Enclosing the natural occupation numbers of AlF₂

AlF₂ lies in the yz plane, with z pointing from Al along the bisector of its two equal bonds. It has Al–F = 1.66 Å and ∠FAlF = 120°. Ĥ is the Coulomb Hamiltonian of 17 electrons (14 more are frozen) in 11 orbitals: 5a₁² 3b₂² 6a₁² 4b₂² 7a₁² 2b₁² 1a₂² 5b₂² 8a₁¹ of Hartree–Fock (ROHF) in cc-pVDZ, and the lowest 2 of the 3 virtual combinations closest to the STO-3G space. Its rounded integrals define a finite-basis problem, not the continuum one. Energies are in mEh, with totals counted from E(ROHF) = −440.913 Eh. The spin-averaged Fock levels are 5a₁ −1554 (91% on F), 3b₂ −1547 (92% on F), 6a₁ −695 (85% on F), 4b₂ −657 (91% on F), 7a₁ −638 (95% on F), 2b₁ −633 (92% on F), 1a₂ −620 (100% on F), 5b₂ −615 (100% on F), 8a₁ −170 (92% on Al), 3b₁ 200 (92% on Al) and 9a₁ 387 (80% on Al). Percentages are uncertified weights of orbitals on sets of like atoms and, below, of vectors in excitations i → a of the ROHF determinant (only the largest are listed).

ψ is the lowest of 1391 ²A₁ states (in C₂v), and n₁ ≥ … ≥ n₁₁ are the eigenvalues of its spin-summed one-electron density matrix. Given sharp floors L under its energy and β under the next level, bound them from the energies E and occupations of trial states φ: Ritz vectors in the Hartree–Fock determinant's Krylov spaces. Bounds are rounded outwards. Widths are taken from the printed bounds; other table entries, intermediate steps and diagnostics use unrounded values.

As an exception, sums of occupations come from their rounded bounds. The margin (±) from Weyl's inequality is rounded up.

The second ²A₁ level (84% 7a₁ → 8a₁), rounded down, is β = 334. A verified Cholesky factorization of Ĥ − β plus a rank-one term proves that only ψ lies below it (this step needs the whole matrix, and is not timed below). A converged Temple bound gives L ≈ −14.294. By Eckart, the angle between φ and ψ has sin²θ ≤ (E − L)/(β − L). Half of any orbital's occupation is a probability, sin²α, and no measurement separates two states by more than their angle, so α moves by at most θ. By min–max this holds for each n_k.

Krylov 4 lies 0.55511 above L, so θ ≤ arcsin √(0.55511/348.294) ≈ 0.03994. Its n₁₀ = 0.00943 has α = 0.0687, so ψ's lies between 2 sin²(0.0687 − θ) and 2 sin²(0.0687 + θ), in [0.001, 0.024]. Its n₈ = 1.99477 has α = 1.5196, so ψ's lies between 2 sin²(1.5196 − θ) and 2 sin²(1.5196 + θ), in [1.983, 2]. Weyl's inequality with the trace distance gives only n₁₀ = 0.0094 ± 0.0799, which does not even prove it positive. The last column divides by the uncertified true n₁₀ = 0.00960.
φ | dimension | ms to find φ | E − L | θ ≤ | true θ (uncertified) | n₈ of φ | of ψ | n₁₀ of φ | of ψ | width/n₁₀
ROHF | 1 | <0.1 | 14.3 | 0.204 | 0.11 | 2 | [1.917, 2] | 0 | [0, 0.083] | 8.6
Krylov 2 | 2 | 2 | 2.79 | 0.0896 | 0.058 | 1.9964 | [1.965, 2] | 0.0069 | [0, 0.044] | 4.6
Krylov 4 | 4 | 4 | 0.555 | 0.0400 | 0.029 | 1.9948 | [1.983, 2] | 0.0094 | [0.001, 0.024] | 2.4
Krylov 6 | 6 | 5 | 0.0968 | 0.0167 | 0.012 | 1.9947 | [1.9907, 1.9976] | 0.0095 | [0.0054, 0.0147] | 0.97
Krylov 8 | 8 | 6 | 0.0238 | 0.00828 | 0.0062 | 1.9947 | [1.9928, 1.9963] | 0.0096 | [0.0074, 0.0121] | 0.49
Krylov 12 | 12 | 9 | 0.000892 | 0.00161 | 0.0012 | 1.9947 | [1.99440, 1.99506] | 0.0096 | [0.00916, 0.01006] | 0.094
Krylov 16 | 16 | 12 | 6.30×10⁻⁵ | 0.000426 | 0.00031 | 1.9947 | [1.99463, 1.99482] | 0.0096 | [0.00947, 0.00972] | 0.026

With Krylov 16's θ ≤ 0.000426:
occupation | φ's natural orbital | in φ | α | in ψ
n₁ | 89% 3b₂ | 1.99997 | 1.56671 | [1.999959, 1.999974]
n₂ | 89% 5a₁ | 1.99996 | 1.56643 | [1.999954, 1.999970]
n₃ | 59% 5b₂ | 1.99934 | 1.55264 | [1.999309, 1.999372]
n₄ | 94% 7a₁ | 1.99891 | 1.54748 | [1.998872, 1.998952]
n₅ | 100% 1a₂ | 1.99733 | 1.53425 | [1.99726, 1.99740]
n₆ | 100% 2b₁ | 1.99659 | 1.52947 | [1.99651, 1.99666]
n₇ | 52% 4b₂ | 1.99523 | 1.52193 | [1.99514, 1.99532]
n₈ | 87% 6a₁ | 1.99473 | 1.51943 | [1.99463, 1.99482]
n₉ | 100% 8a₁ | 1.00065 | 0.78572 | [0.9997, 1.0015]
n₁₀ | 100% 9a₁ | 0.00959 | 0.06931 | [0.00947, 0.00972]
n₁₁ | 100% 3b₁ | 0.00771 | 0.06212 | [0.00760, 0.00782]

The weak occupations, from n₁₀ on, add up to [0.01707, 0.01754], while 17 less the others gives [0.0160, 0.0187]. Between 0.02 and 1.98, a common rule for choosing active orbitals, lies n₉, and provably no others. Lowering L by 0.1 would widen n₁₀ to [0.0054, 0.0149], by 1 to [0.0004, 0.0301] and by 10 to [0, 0.111].

Varying ∠FAlF, with new orbitals, Krylov 16 gives:
∠FAlF | E − L | β − L | θ ≤ | n₈ of φ | of ψ | n₁₀ of φ | of ψ
120° | 6.30×10⁻⁵ | 348 | 0.000426 | 1.9947 (6a₁) | [1.99463, 1.99482] | 0.0096 (9a₁) | [0.00947, 0.00972]
140° | 7.51×10⁻⁵ | 333 | 0.000476 | 1.9945 (6a₁) | [1.99442, 1.99463] | 0.0095 (9a₁) | [0.00937, 0.00964]
160° | 0.000226 | 236 | 0.000980 | 1.9947 (6a₁) | [1.99445, 1.99486] | 0.0093 (9a₁) | [0.00902, 0.00956]